Ground-state bootstrap of a loop of three Josephson junctions

Superconducting islands 1 and 2 and the ground, 0, are joined by the junctions 1–0 (area 0.5), 1–2 (area 0.75, flux phase π/2) and 2–0. A junction of the default area, 1, has capacitance C and Josephson energy 0.5, in units of e²/2C. A further capacitance C joins 1–2. H = 4nᵀc⁻¹n + V, where c is the capacitance matrix in units of C, nⱼ = −i ∂/∂φⱼ counts Cooper pairs, with no cut-off, and
  V = −0.25 cos φ₁ − 0.5 cos φ₂ + 0.375 sin(φ₁ − φ₂).
Bound the ground energy E₀ on both sides.

Bounds, including derived ones, are rounded outwards (lower ones down, upper ones up). Gaps and growth factors come from the printed numbers, and keep two significant digits.

Here c = [2.25, −1.75; −1.75, 2.75], so the charging energy is 3.52n₁² + 4.48n₁n₂ + 2.88n₂². For an angle θ, write i[H, θ] = 2κm with [θ, m] = i, and V′ = i[m, V]. The stationarity of m sin tθ is the recursion 2κt⟨m cos tθ m⟩ = ⟨V′ sin tθ⟩ − ½κt³⟨cos tθ⟩. For instance, at t = 1:
  θ = φ₁: κ = 3.52, m = (11n₁ + 7n₂)/11, V′ = (11 sin φ₁ + 14 sin φ₂ + 6 cos(φ₁ − φ₂))/44
    ⟨m cos θ m⟩ = (275 − 3872⟨cos φ₁⟩ + 150⟨sin φ₂⟩ − 275⟨cos 2φ₁⟩ − 350⟨cos(φ₁ + φ₂)⟩ + 350⟨cos(φ₁ − φ₂)⟩ + 150⟨sin(2φ₁ − φ₂)⟩)/15488
  θ = φ₁ − φ₂: κ = 1.92, m = (2n₁ − n₂)/3, V′ = (4 sin φ₁ − 4 sin φ₂ + 9 cos(φ₁ − φ₂))/24
    ⟨m cos θ m⟩ = (100⟨cos φ₁⟩ + 100⟨cos φ₂⟩ − 1152⟨cos(φ₁ − φ₂)⟩ − 100⟨cos(2φ₁ − φ₂)⟩ − 100⟨cos(φ₁ − 2φ₂)⟩ + 225⟨sin(2φ₁ − 2φ₂)⟩)/4608
  θ = φ₂: κ = 2.88, m = (7n₁ + 9n₂)/9, V′ = (7 sin φ₁ + 18 sin φ₂ − 3 cos(φ₁ − φ₂))/36
    ⟨m cos θ m⟩ = (450 − 75⟨sin φ₁⟩ − 2592⟨cos φ₂⟩ − 175⟨cos(φ₁ + φ₂)⟩ + 175⟨cos(φ₁ − φ₂)⟩ − 450⟨cos 2φ₂⟩ + 75⟨sin(φ₁ − 2φ₂)⟩)/10368

For a real periodic F, H is the local energy ε = (H exp F)/exp F plus a positive form in the operators ∂ⱼ − ∂ⱼF. Take
  F = 0.06 cos φ₁ + 0.16 cos φ₂ − 0.16 sin(φ₁ − φ₂)
  ∂₁F = −0.06 sin φ₁ − 0.16 cos(φ₁ − φ₂)
  ∂₂F = −0.16 sin φ₂ + 0.16 cos(φ₁ − φ₂)
  ε = −0.067776 − 0.0388 cos φ₁ + 0.016384 sin φ₁ − 0.0392 cos φ₂ − 0.012288 sin φ₂ + 0.006336 cos 2φ₁ + 0.021504 cos(φ₁ + φ₂) − 0.021504 cos(φ₁ − φ₂) + 0.0678 sin(φ₁ − φ₂) + 0.036864 cos 2φ₂ − 0.012288 sin(2φ₁ − φ₂) − 0.016384 sin(φ₁ − 2φ₂) − 0.024576 cos(2φ₁ − 2φ₂)
A sum of squares proves ε ≥ −0.21, so E₀ ≥ −0.21.

At level L, an operator O combines products of up to L of V's exponentials, and of up to L − 1 with one nⱼ. Every state has ⟨O†O⟩ ≥ 0, and the ground state is stationary and has ⟨O†[H, O]⟩ ≥ 0 too. The least and greatest ⟨H⟩ that they allow bound E₀, by exactly checked semidefinite duals. The gap is from the lower bound to the best trial energy, relative to the energy gained from V, −E₀ ≈ 0.0881.

L | operators | lower, from ⟨O†O⟩ alone | lower | upper | gap | seconds
1 | 9 | −0.1601 | −0.0973 | none | 0.10 | 0.07
2 | 33 | −0.08872 | −0.0881058 | 0.8664 | 3.9×10⁻⁵ | 1

Trial states give E₀ ≤ −0.0524 (a product state) and E₀ ≤ −0.0881024 (all |nⱼ| ≤ 15). The bootstrap's upper bound can't pass about 0.58, the ground energy with n shifted by (0.5, 0), whose commutators are the same. With constraints left out at level 2:

restriction | lower | distance from the best trial energy grows by
no exponential multiplies an nⱼ | −0.08901 | ×270
no product of two exponentials | −0.0893 | ×350
no new operator uses φ₁ | −0.08861 | ×150
no new operator uses φ₁ − φ₂ | −0.0906 | ×730
no new operator uses φ₂ | −0.0909 | ×820

The constraints bound other means too. The last two columns are uncertified.

mean of | certified at level 2, with ⟨H⟩ ≤ the trial energy | an optimum of ⟨O†O⟩ ≥ 0 at level 1 | product state
cos φ₁ | [0.07277, 0.07311] | 0.14 | 0.072
sin(φ₁ − φ₂) | [−0.19023, −0.18965] | −0.31 | −0.0038
cos φ₂ | [0.17016, 0.17060] | 0.29 | 0.17
n₁² | [0.02096, 0.02108] | 0.032 | 0.0027
n₁n₂ | [−0.01839, −0.01827] | −0.028 | 0 within 10⁻⁴
cos(φ₁ − φ₂) | [0.02490, 0.02518] | 0.073 | 0.012
n₂² | [0.03281, 0.03296] | 0.050 | 0.015

With a flux phase of 0 on junction 1–2 instead, level 2 and a trial state put E₀ in [−0.09746, −0.09744], lower by at least 0.00933. With a flux phase of π on junction 1–2 instead, level 2 and a trial state put E₀ in [−0.07865, −0.07864], higher by at least 0.00945. Second-order perturbation theory gives −0.088902, which is provably too low.